A donor in a square quantum well in a strong magnetic field

A unit charge sits at the origin, and the electron is kept to 0 < z < 0.5 by hard walls, with no image forces. In effective atomic units the nonrelativistic electron has H = ½(p + A)² − 500 − 1/r, with A = 500(−y, x, 0), so B = 1000, and the lowest Landau level is at 0. In the 3D continuum, enclose E, the second level with L_z = −2.

Bounds, including those on constants and percentages, are rounded outwards (lower ones down, upper ones up), as are the least and greatest depths. Gaps and percentages come from the printed numbers.

Since 1/r ≤ 1/z, one-dimensional hydrogen gives E ≥ −1/8. Binding is measured from the empty well's second level, 8π² ≈ 78.956835.

The Landau level n costs 1000n. Let Vₙ(z) be the attraction's element between levels 0 and n. A unit charge at the origin has V₀ = √500·[(3 − 4ζ² + 4ζ⁴)g + 6ζ − 4ζ³]/8, with ζ = √500·|z| and g = √π exp(ζ²) erfc ζ. That peaks at (3/8)√(500π) ≤ 14.87, where (Vₙ/V₀)² = 1/12, 3/128 and 5/512 for n = 1, 2, 3, and falls as 1/|z| − 0.003/|z|³. On n ≥ 1, a computed matrix norm gives 1/r ≤ 0.53n√B, so the attraction and E use at most 0.53/√1000 + 78.957/1000 ≤ 0.096 of those levels' cost. Completing the square on them puts E between the second levels of the 1D wells V₀ and
  W = V₀ + Y/0.904,  Y = Σ Vₙχₙ over all n ≥ 1.
Freezing z gives χₙ = Vₙ/(1000n), and Schur's test allows the smoothed χₙ = (1000n + ½p_z²)⁻¹Vₙ, taken on the whole line. The table's Y is summed from unrounded Vₙ.
z | axial attraction | V₀ | V₁ | V₂ | frozen Y | smoothed Y
0 | ∞ | 14.9 | 4.29 | 2.3 | 0.022 | 0.018
0.02 | 50.0 | 14.0 | 3.63 | 1.7 | 0.015 | 0.013
0.04 | 25.0 | 12.4 | 2.55 | 1.0 | 0.0071 | 0.0072
0.08 | 12.5 | 9.22 | 1.14 | 0.29 | 0.0013 | 0.0016
0.16 | 6.25 | 5.65 | 0.288 | 0.033 | 8.4e-5 | 9.8e-5
0.4 | 2.50 | 2.45 | 0.0252 | 6.2e-4 | 6.3e-7 | 6.6e-7

The nodes of u″ = −q²u, q² = 2(depth + ε), count the levels below ε. Take ε = 73.65 with the frozen W's greatest depth in each step, and ε = 74.3 with V₀'s least. Start from u(0) = 0, and carry q and u′/u unrounded.
z | greatest | q | final u′/u | least | q | final u′/u
0 to 0.04 | 14.9 | 13.3 | 22.6 | 12.3 | 13.2 | 22.6
0.04 to 0.06 | 12.4 | 13.1 | 13.0 | 10.6 | 13.0 | 13.1
0.06 to 0.07 | 10.7 | 13.0 | 10.0 | 9.9 | 13.0 | 10.1
0.07 to 0.09 | 9.93 | 12.9 | 5.48 | 8.58 | 12.9 | 5.55
0.09 to 0.103 | 8.61 | 12.8 | 3.10 | 7.87 | 12.8 | 3.16
0.103 to 0.12 | 7.89 | 12.8 | 0.270 | 7.06 | 12.8 | 0.330
0.12 to 0.13 | 7.08 | 12.7 | −1.35 | 6.65 | 12.7 | −1.29
0.13 to 0.15 | 6.68 | 12.7 | −4.77 | 5.94 | 12.7 | −4.70
0.15 to 0.17 | 5.97 | 12.6 | −8.88 | 5.35 | 12.6 | −8.80
0.17 to 0.2 | 5.38 | 12.6 | −19.3 | 4.65 | 12.6 | −19.1
0.2 to 0.29 | 4.68 | 12.5 | 20.4 (after a node) | 3.33 | 12.5 | 20.7 (after a node)
0.29 to 0.33 | 3.34 | 12.4 | 7.24 | 2.94 | 12.4 | 7.32
0.33 to 0.37 | 2.96 | 12.4 | 0.423 | 2.64 | 12.4 | 0.461
0.37 to 0.41 | 2.66 | 12.4 | −6.12 | 2.39 | 12.4 | −6.11
0.41 to 0.5 | 2.4 | 12.3 | −56600 | 1.97 | 12.4 | 331000 (after a node)
With 1 and 2 nodes, 73.65 ≤ E ≤ 74.3.

With fine steps, and χ₁ to χ_N smoothed and used in the trial f(z)(|0⟩ + Σχₙ|n⟩):
N | lower | upper | gap/binding | seconds
0 | 73.98505 | 73.98592 | 0.018% | 0.09
1 | 73.98501 | 73.98558 | 0.011% | 0.1
3 | 73.98501 | 73.98555 | 0.011% | 0.1
10 | 73.98501 | 73.98555 | 0.011% | 0.09
Relative gaps use the electron's binding energy at the best upper bound, 4.971285. The adiabatic approximation, which keeps V₀ alone, has its level between 73.98561 and 73.98592. So the fine steps account for a gap of at most 0.0063%, and that approximation misses between 0.0012% and 0.018% of the binding. The binding energy is overstated 16 times by 1/r ≤ 1/z.

The adiabatic state has ⟨V₀⟩ ≈ 4.97, ⟨z⟩ ≈ 0.25 and √⟨z²⟩ ≈ 0.284 (uncertified), and rms distance from the axis √(6/1000) ≈ 0.0775.

Varying B:
B | lower | upper
1000 | 73.98501 | 73.98555
3000 | 73.38634 | 73.38678
7000 | 73.08797 | 73.08843
15000 | 72.91678 | 72.91726
30000 | 72.81869 | 72.81918